Ground state of 7 logarithmic charges on the real line beside 1 fixed charge

7 classical unit charges move on the real line, with the pair energy −ln|x − x′|. Each also has the energy U(x) = x²/2 − 3x − (3/2) ln|x|, from a displaced harmonic trap and a charge 3/2 fixed at 0. Find the lowest energy E₀, and how many charges lie on each side of 0.

Bounds, including the cost of any other n, are rounded outwards (lower ones down, upper ones up). Gaps come from the printed bounds.

With the order fixed, and the number n of charges left of 0, every term is convex, so the energy lies above its tangent plane and a stationary point is that sector's minimum. Following Stieltjes, let y = Π(x − x_i). The force on x_i from the other mobile charges is y″/(2y′), and must equal U′ = x − 3 − (3/2)/x. So xy″ + (−2x² + 6x + 3)y′ vanishes at all 7 zeros of y, and is a multiple of y. The leading power fixes the factor as −14x + λ, with λ still free.

Moving −14xy to the left leaves a tridiagonal eigenvalue problem for λ:
1 ↦ 14x
x ↦ 12x² + 6x + 3
x² ↦ 10x³ + 12x² + 8x
x³ ↦ 8x⁴ + 18x³ + 15x²
x⁴ ↦ 6x⁵ + 24x⁴ + 24x³
x⁵ ↦ 4x⁶ + 30x⁵ + 35x⁴
x⁶ ↦ 2x⁷ + 36x⁶ + 48x⁵
x⁷ ↦ 42x⁷ + 63x⁶
The leading minors of λ minus this matrix, by the three-term recursion, are
λ
λ² − 6λ − 42
λ³ − 18λ² − 66λ + 504
λ⁴ − 36λ³ + 108λ² + 2592λ − 2772
λ⁵ − 60λ⁴ + 780λ³ + 3456λ² − 52308λ − 30240
λ⁶ − 90λ⁵ + 2370λ⁴ − 12384λ³ − 178668λ² + 994680λ + 1489320
λ⁷ − 126λ⁶ + 5418λ⁵ − 86184λ⁴ + 117396λ³ + 6763176λ² − 24276024λ − 47809440
λ⁸ − 168λ⁷ + 10584λ⁶ − 302400λ⁵ + 3438504λ⁴ + 3392928λ³ − 285817248λ² + 846453888λ + 1820342160

The last has 8 real roots. Each gives a y with a different n, as isolating its zeros in interval arithmetic shows, so every sector is covered. Σx and E use the unrounded zeros.
λ | Σx | zeros | n | E, at least
−7.755 | 24.877 | 1.186, 2, 2.763, 3.514, 4.281, 5.096, 6.037 | 0 | −45.834256
−1.449 | 21.725 | −0.693, 1.641, 2.503, 3.307, 4.108, 4.949, 5.911 | 1 | −43.8629
5.865 | 18.068 | −1.054, −0.408, 2.111, 3.023, 3.881, 4.761, 5.753 | 2 | −38.9754
14.195 | 13.902 | −1.356, −0.713, −0.273, 2.598, 3.574, 4.518, 5.554 | 3 | −31.0199
23.442 | 9.279 | −1.625, −0.986, −0.524, −0.199, 3.12, 4.193, 5.301 | 4 | −19.8031
33.514 | 4.243 | −1.872, −1.238, −0.765, −0.406, −0.153, 3.712, 4.964 | 5 | −5.1179
44.337 | −1.168 | −2.101, −1.472, −0.994, −0.616, −0.326, −0.123, 4.464 | 6 | 13.2732
55.852 | −6.926 | −2.317, −1.693, −1.212, −0.823, −0.511, −0.27, −0.101 | 7 | 35.6897
Each sector attains its E, so −45.834256 ≤ E₀ ≤ −45.834255, with n = 0. Any other n costs at least 1.9 more. For n = 0, y ≈ x⁷ − 24.88x⁶ + 256.4x⁵ − 1414x⁴ + 4492x³ − 8175x² + 7843x − 3034.

Cluster bounds, for comparison. Averaging over all subsets of m charges, E is 42/(m(m − 1)) times the mean energy of a subset in the weaker field tU, with t = (m − 1)/6. The same equation gives a subset's minimum. The last column is the gap per pair, relative to the unit coupling.
m | t | best positions | minimum | factor | lower bound | gap
2 | 1/6 | 1.922, 5.15 | −2.762905 | 21 | −58.022 | 58%
3 | 1/3 | 1.601, 3.51, 5.525 | −7.49992 | 7 | −52.500 | 32%
4 | 1/2 | 1.431, 2.827, 4.209, 5.73 | −14.20620 | 7/2 | −49.722 | 19%
5 | 2/3 | 1.322, 2.438, 3.513, 4.619, 5.865 | −22.84507 | 21/10 | −47.975 | 10%
6 | 5/6 | 1.245, 2.183, 3.072, 3.961, 4.895, 5.963 | −33.39307 | 7/5 | −46.751 | 4.4%